Closed-form bounds for a 15-site piece of the square lattice in the Hubbard model

The sites, with one orbital each, lie on a square grid:

 1   2   3
 4   5   6   7   8
 9  10  11  12  13
    14  15

The 21 nearest-neighbour bonds are 1–2–3, 4–5–6–7–8, 9–10–11–12–13, 14–15, 1–4, 2–5, 3–6, 4–9, 5–10, 6–11, 7–12, 8–13, 10–14 and 11–15. The Hamiltonian is H = −t Σ hᵢⱼ + U Σ nᵢ↑nᵢ↓, where hᵢⱼ = Σσ (c†ᵢσ cⱼσ + h.c.) hops along a bond. Here t = 1 and U = 8, so energies are in units of t.

We bracket E₀, the lowest energy of this finite lattice model with 15 electrons, from the bond graph and its spectrum. Working figures are rounded, while bounds come from interval arithmetic.

Bounds are rounded outwards (lower ones down, upper ones up), and working figures to the nearest. Gaps and percentages come from the printed bounds.

The graph is bipartite, with the eight sites 1, 3, 5, 7, 9, 11, 13 and 14 on one sublattice and seven on the other, so by Lieb's theorem the ground state has spin 1/2. Its adjacency matrix A has one zero eigenvalue, and the others are ±x, where y = x² solves y⁷ − 21y⁶ + 153y⁵ − 487y⁴ + 683y³ − 378y² + 71y − 3 = 0. So x = 3.11180, 2.23872, 1.86698, 1.36659, 0.80041, 0.50221 and 0.24242. Dropping the repulsion gives E₀ ≥ −2Σx ≥ −20.259.

At half filling the repulsion equals 4Σ(nᵢ − 1)². Give each site all of its repulsion and half of each hop. Its d neighbours act as one orbital with hopping √d/2, so that star's lowest energy is 2 − √(4 + d). With seven of degree 2, four of degree 3 and four of degree 4, E₀ ≥ −7×0.4495 − 4×0.6458 − 4×0.8285 = −9.0437.

Langer and Mattis's bound splits H − 30 by spin, into two copies of Tσ + 2Σsᵢ(nᵢσ − ½), where Tσ is one spin's hopping and sᵢ = 2nᵢ,−σ − 1 = ±1 is conserved. With s the diagonal matrix of those signs, each is at least −½tr√(A² + 4 − 2(As + sA)). Changing sign on one sublattice reverses only the last term, so by concavity it can be dropped:
E₀ ≥ 30 − tr√(A² + 4) ≈ 30 − 2(3.6991 + 3.0020 + 2.7360 + 2.4223 + 2.1542 + 2.0621 + 2.0146) − 2 = −8.1806, and the certified bound is E₀ ≥ −8.181.

For upper bounds, let the two spins fill the negative levels of −A with opposite staggered potentials ±Δ. At Δ = 3.7, with ω = √(x² + Δ²), each eigenvalue ±x contributes −x²/ω to the hopping energy and Δ/ω to the total staggered moment.

x | eigenvalues | ω | x²/ω | Δ/ω
3.11180 | 2 | 4.83459 | 2.00292 | 0.76532
2.23872 | 2 | 4.32457 | 1.15893 | 0.85558
1.86698 | 2 | 4.14435 | 0.84105 | 0.89278
1.36659 | 2 | 3.94431 | 0.47348 | 0.93806
0.80041 | 2 | 3.78559 | 0.16924 | 0.97739
0.50221 | 2 | 3.73393 | 0.06755 | 0.99091
0.24242 | 2 | 3.70793 | 0.01585 | 0.99786
0.00000 | 1 | 3.70000 | 0.00000 | 1.00000

The hopping energy is −9.45804, and the moment per site is m = 0.922387. Each site's double occupancy is (1 − mᵢ²)/4, and uneven moments only lower the total, so this spin-density wave's repulsion is at most 30(1 − m²) ≈ 4.47607, and E₀ ≤ −4.981. A self-consistent unrestricted determinant reaches −4.994, with |n↑ − n↓| = 0.94 (1, 3, 8, 9, 13, 14, 15), 0.92 (2, 4, 7, 12) and 0.89 (5, 6, 10, 11) on the sites in brackets.

A product of singlets puts the two-electron ground state on 2–5, 3–6, 4–9, 7–12, 8–13, 10–14 and 11–15 (4 − √20 = −0.4721 each), and leaves one electron on site 1. The other 14 bonds average to zero, so E₀ ≤ −3.304.

With the unrestricted determinant, −8.181 ≤ E₀ ≤ −4.994, a gap of 64% of that state's binding energy from separate sites. Redoing the closed-form constructions at other U gives:

U | E₀ ≥ | ≤ spin-density wave | ≤ product of singlets | gap to the best of these
0.5 | −18.651 | −18.391 | −12.358 | 1.4%
1 | −17.291 | −16.551 | −10.930 | 4.5%
2 | −15.084 | −13.210 | −8.652 | 14%
4 | −11.922 | −8.812 | −5.798 | 35%
16 | −4.823 | −2.588 | −1.723 | 86%